11 repelling beads joined by 14 springs

Classical beads a to k move in a plane. Each of the springs ab, ai, bc, bd, cd, ck, de, ef, fg, fj, gh, gj, hi, jk has the energy r²/2, and each of the 55 pairs of beads adds −ln r, r being their distance. Springs can cross. Enclose the lowest energy E₀.

Bounds are rounded outwards (lower ones down, upper ones up), the best c down, and energies in other dimensions up. Unless stated otherwise, gaps come from the printed bounds.

For any w > 0, −ln r ≥ m(w) − wr²/2 with m = (1 + ln w)/2, and equality at w = 1/r². Giving each pair a weight w leaves Σ m(w) plus a quadratic form in the positions, with the matrix Ω = L − L(w), where L is the springs' graph Laplacian and L(w) that of the weights. So Ω ⪰ 0 proves E₀ ≥ Σ m(w).

Equal weights. The degrees are 2, 3, 3, 3, 2, 3, 3, 2, 2, 3, 2, and det(λ − L) = λ(λ − 2)(λ − 4)(λ² − 4λ + 2)(λ² − 5λ + 3)(λ² − 6λ + 6)(λ² − 7λ + 11). Its lowest nonzero root, 0.5858, must cover the eigenvalue 11w of L(w), so w = 0.05325 (rounded down) and E₀ ≥ −53.16.

Paths. There are 14, 17, 17, 7 pairs at graph distances D = 1, 2, 3, 4. Try w = c/D². By Cauchy–Schwarz a pair's r² is at most D times the sum of r² along a shortest path, so it loads each spring there by c/D, shared equally among such paths. The loads, divided by c, are
ab gh: 1 + 3/2 + 5/3 + (10/3)/4 = 5
ck de ef jk: 1 + 3/2 + (9/2)/3 + (11/6)/4 = 4.4583
ai hi: 1 + 2/2 + 4/3 + (10/3)/4 = 4.1667
bc bd fg gj: 1 + 2/2 + 3/3 + (11/6)/4 = 3.4583
cd fj: 1 + 2/2 + (3/2)/3 = 2.5
Loads up to 1 keep Ω ⪰ 0, so c ≈ 0.2000. The unrounded c gives m ≈ −0.3047, −0.9979, −1.4033, −1.6910 and E₀ ≥ −56.93. Testing Ω directly allows c = 0.3005, for −45.73.

Free weights. E is convex in the Gram matrix of the beads, so its minimum in 10 dimensions is easy to find, and its unrounded distances give the best w, here rounded down.
pairs | D | r | w | m | r in 2D
ab gh | 1 | 2.419 | 0.17 | −0.3860 | 2.46
ai hi | 1 | 2.045 | 0.239 | −0.2156 | 2.11
bc bd fg gj | 1 | 1.778 | 0.316 | −0.0760 | 1.30–2.21
cd fj | 1 | 1.345 | 0.552 | 0.2029 | 1.03
ck de ef jk | 1 | 2.160 | 0.214 | −0.2709 | 1.96–2.35
ac ad fh hj | 2 | 3.936 | 0.0645 | −0.8705 | 3.45–4.48
ah | 2 | 3.629 | 0.0759 | −0.7892 | 3.79
be bk eg gk | 2 | 3.605 | 0.0769 | −0.7826 | 2.89–4.19
bi gi | 2 | 4.100 | 0.0594 | −0.9117 | 4.21
ce dk ej fk | 2 | 2.927 | 0.116 | −0.5771 | 2.27–2.90
cj df | 2 | 3.822 | 0.0684 | −0.8412 | 3.91–4.12
ae ak eh hk | 3 | 5.080 | 0.0387 | −1.1260 | 4.00–5.91
ag bh | 3 | 4.876 | 0.042 | −1.0850 | 5.11
bf bj cg dg | 3 | 4.694 | 0.0453 | −1.0472 | 4.73–5.16
cf dj | 3 | 4.051 | 0.0609 | −0.8993 | 4.15
ci di fi ij | 3 | 5.229 | 0.0365 | −1.1552 | 4.80–5.79
ek | 3 | 2.900 | 0.118 | −0.5685 | 2.08
af aj ch dh | 4 | 5.418 | 0.034 | −1.1907 | 5.17–5.98
bg | 4 | 4.939 | 0.0409 | −1.0983 | 5.28
ei ik | 4 | 5.651 | 0.0313 | −1.2321 | 4.45–6.53
Ω has the diagonal 1.199, 1.811, 1.492, 1.492, 0.96, 1.492, 1.811, 1.199, 1.195, 1.492, 0.96, and exact elimination finds only the positive pivots 1.20, 1.24, 1.16, 0.630, 0.313, 0.115, 0.642, 0.207, 0.001, 0.008. So E₀ ≥ −41.58. Weights of 14 digits (<0.01 s) give −41.53, and with the best of 150 descents in 2D,
−41.53 ≤ E₀ ≤ −40.35.

Relative to the spring energy, which the virial theorem fixes at 27.5, the gap is 47% with equal weights, 60% with paths, 20% with the best c and 4.3% with free weights. The relaxed optimum spans 3 dimensions (numerically), with Σx² = 40.1, 33.4, 6.01 along its principal axes. The trial has Σx² = 44.5, 37.3. Of the gap, from unrounded values, 2.2% is the quadratic form Ω, and the tangents lose 97.8%, led by the rows of bc (23.0%), ae (12.8%) and be (11.5%). The best energies found in 1D (−25.39) and in 3D (−41.52) obey the same bound.